Bounds on the magnetization of the extended Hubbard model of poly(2,5-thienylene vinylene)

An infinite chain of C6H4S units is modelled by one π orbital on each of the sites A, B, C, D, F, G (carbon); E (sulfur). Each cell's bonds, with the far end's cell offset in brackets, are of five types:
  α: A–B, C–D, with t = 2.6
  β: F–G, with t = 2.6
  γ: B–C, with t = 2.2
  δ: D–F, G–A(1), with t = 2.2
  ζ: A–E, D–E, with t = 1.7
Coordination numbers are 3 for A and D, and 2 for B, C, E, F and G.

  H = Σ_bonds [−t T_ij + V q_i q_j] + Σ_sites (U/2) q_i²,

with T_ij = Σ_σ (c†_iσ c_jσ + h.c.) and q_i = n_i − Z_i. Here V = 2 and U = 8; Z = 1 on A, B, C, D, F and G; Z = 2 on E. Energies are in eV. There are n = 8/7 electrons per site, or 8 per cell. Let m be twice the total Sᶻ per site, and e(m) the lowest energy per site at that m. How large can m be in a ground state, with and without a field term −b m?

Bounds are rounded outwards (lower ones down, upper ones up), the lines' intercepts down and trial values Φ up. Percentages come from the printed numbers, and the percentage of saturation is rounded up.

Lower bounds come from Anderson's argument. In a symmetry-averaged state equivalent terms have equal means, so one cell of H − μ Σ q_i − 2bSᶻ has the same mean as any cluster operator h with the same total coefficient for each type of term. That mean is at least the lowest level of h over all particle numbers, or the sum of these if several clusters share h. The equivalent sites are A ~ D, B ~ C and F ~ G. The coefficients are optimized on the sites C0 D0 F0 G0 (I) and A0 B0 C0 E0 (II), and then on A0 B0 C0 D0 E0 F0 G0, there with T_ij and S_i·S_j allowed on further pairs (S_i the spin at i), in 5 s a point. Sites are named by position, so B1 is site B of cell 1. Upper bounds are from matrix-product states of bond dimension up to 56. The gap between the two is given relative to the energy 1.735 that the lowest trial state gains over uncorrelated sites, filled at random so as to minimize just the on-site terms. These have energy 0.

At m = 1/7, with sites numbered from 1 as listed, the coefficients on four sites, at μ = 0.82 and b = 0.87, round to
  h on I = −2.25 T_12 − 2.6 T_34 − 4.4 T_23 + 4.08 q_2² + 0.9 q_1² + 7.26 q_3² + 0.74 q_4² + 0.61 q_1 q_2 + 2 q_3 q_4 + 4 q_2 q_3 − 1.35 q_2 − 0.5 q_1 − 1.31 q_3 − 0.33 q_4 − 3.47 Sᶻ_2 − 1.57 Sᶻ_1 − 2.52 Sᶻ_3 − 0.96 Sᶻ_4.
  h on II = −2.95 T_12 − 2.2 T_23 − 3.4 T_14 + 3.92 q_1² + 6.41 q_2² + 0.69 q_3² + 4 q_4² + 3.39 q_1 q_2 + 2 q_2 q_3 + 4 q_1 q_4 − 0.29 q_1 − 1.12 q_2 − 0.02 q_3 − 0.82 q_4 − 0.01 Sᶻ_1 − 2 Sᶻ_2 + 0.09 Sᶻ_3 − 1.74 Sᶻ_4.
With 0, 1, 2, … electrons the lowest levels are about 23.08, 4.03, −4.87, −8.11, −9.065, −9.063, −6.88, −0.36, 16.10 on I; 43.48, 22.75, 7.57, −3.07, −6.370, −6.375, −5.06, 1.35, 14.98 on II. The proved minima give e ≥ [−9.0647 − 6.3755 + 0.87]/7 ≥ −2.082.

At m = 5/7, the coefficients on four sites, at μ = 0.43 and b = 3.31, round to
  h on I = −1.02 T_12 − 2.6 T_34 − 4.4 T_23 + 1.44 q_2² + 0.98 q_1² + 7.05 q_3² + 0.95 q_4² + 0.52 q_1 q_2 + 2 q_3 q_4 + 4 q_2 q_3 − 2.79 q_2 − 0.38 q_1 − 0.01 q_3 − 0.85 q_4 − 8.88 Sᶻ_2 − 1.69 Sᶻ_1 − 9.94 Sᶻ_3 − 3.3 Sᶻ_4.
  h on II = −4.18 T_12 − 2.2 T_23 − 3.4 T_14 + 6.56 q_1² + 6.6 q_2² + 0.42 q_3² + 4 q_4² + 3.48 q_1 q_2 + 2 q_2 q_3 + 4 q_1 q_4 + 1.93 q_1 − 0.45 q_2 − 0.03 q_3 − 0.43 q_4 − 4.36 Sᶻ_1 − 8.74 Sᶻ_2 − 2.81 Sᶻ_3 − 6.62 Sᶻ_4.
The levels are about 20.97, −0.002, −7.43, −10.00, −11.907, −11.908, −10.45, −7.09, 12.91 on I; 42.47, 18.69, 1.63, −7.35, −9.431, −9.434, −8.16, 0.70, 20.51 on II. The proved minima give e ≥ [−11.9076 − 9.4342 + 3.31 × 5]/7 ≥ −0.685.

The table's other lower bounds, including all those on 7 sites, come from separate certificates that are not shown. Unless stated otherwise, what follows uses the better lower bound in each row. Full polarization is m = 6/7. Each certificate holds at every m, as a line of slope b below e(m).
m | lower bound, 4 sites | lower bound, 7 sites | upper bound | gap | the better bound's line
0 | −2.149 | −1.830 | −1.735 | 5.5% | −1.83
1/7 | −2.082 | −1.711 | −1.615 | 5.5% | −1.88 + 1.179m
2/7 | −1.887 | −1.513 | −1.423 | 5.2% | −2.015 + 1.757m
3/7 | −1.553 | −1.224 | −1.145 | 4.6% | −2.154 + 2.169m
4/7 | −1.137 | −0.880 | −0.840 | 2.3% | −2.328 + 2.534m
5/7 | −0.685 | −0.518 | −0.497 | 1.2% | −2.33 + 2.536m
6/7 | −0.155 | −0.155 | −0.150 | 0.29% | –
At full polarization any large enough b will do, so no line is listed.

Without a field, no line may lie above a trial energy at the ground state's m. Here the state with m = 0 reaches −1.735, so m ≤ (−1.735 + 1.880)/1.179 ≤ 0.13. That is 16% of saturation at most. By convexity and spin reversal e(0) is the minimum, so full polarization costs at least −0.155 + 1.735 = 1.58 and at most −0.150 + 1.830 = 1.68 eV per site. To beat the state with m = 4/7, saturation needs b ≥ (−0.155 + 0.840)/(2/7) ≥ 2.397.

In a field, m minimizes e − bm. A line a + sm and a trial value Φ of e − bm then require a + (s − b)m ≤ Φ.
  At b = 0.5 the state with m = 0 reaches −1.735, so m ≤ (−1.735 + 1.880)/(1.179 − 0.5) ≤ 0.22.
  At b = 1 the state with m = 1/7 reaches −1.757, so m ≤ (−1.757 + 2.154)/(2.169 − 1) ≤ 0.34.
  At b = 1.5 the state with m = 2/7 reaches −1.851, so m ≥ (−1.851 + 1.830)/(0 − 1.5) ≥ 0.01 and m ≤ (−1.851 + 2.154)/(2.169 − 1.5) ≤ 0.46.
  At b = 2 the state with m = 3/7 reaches −2.002, so m ≥ (−2.002 + 1.880)/(1.179 − 2) ≥ 0.14 and m ≤ (−2.002 + 2.328)/(2.534 − 2) ≤ 0.62.

Convexity also brackets the field that holds a given m between chords:
  m = 1/7: b ≥ (−1.711 + 1.735)/(1/7) ≥ 0.16 and b ≤ (−1.145 + 1.711)/(2/7) ≤ 1.99
  m = 2/7: b ≥ (−1.513 + 1.735)/(2/7) ≥ 0.77 and b ≤ (−0.840 + 1.513)/(2/7) ≤ 2.36
  m = 3/7: b ≥ (−1.224 + 1.423)/(1/7) ≥ 1.39 and b ≤ (−0.150 + 1.224)/(3/7) ≤ 2.51
  m = 4/7: b ≥ (−0.880 + 1.423)/(2/7) ≥ 1.90 and b ≤ (−0.150 + 0.880)/(2/7) ≤ 2.56
  m = 5/7: b ≥ (−0.518 + 0.840)/(1/7) ≥ 2.25 and b ≤ (−0.150 + 0.518)/(1/7) ≤ 2.58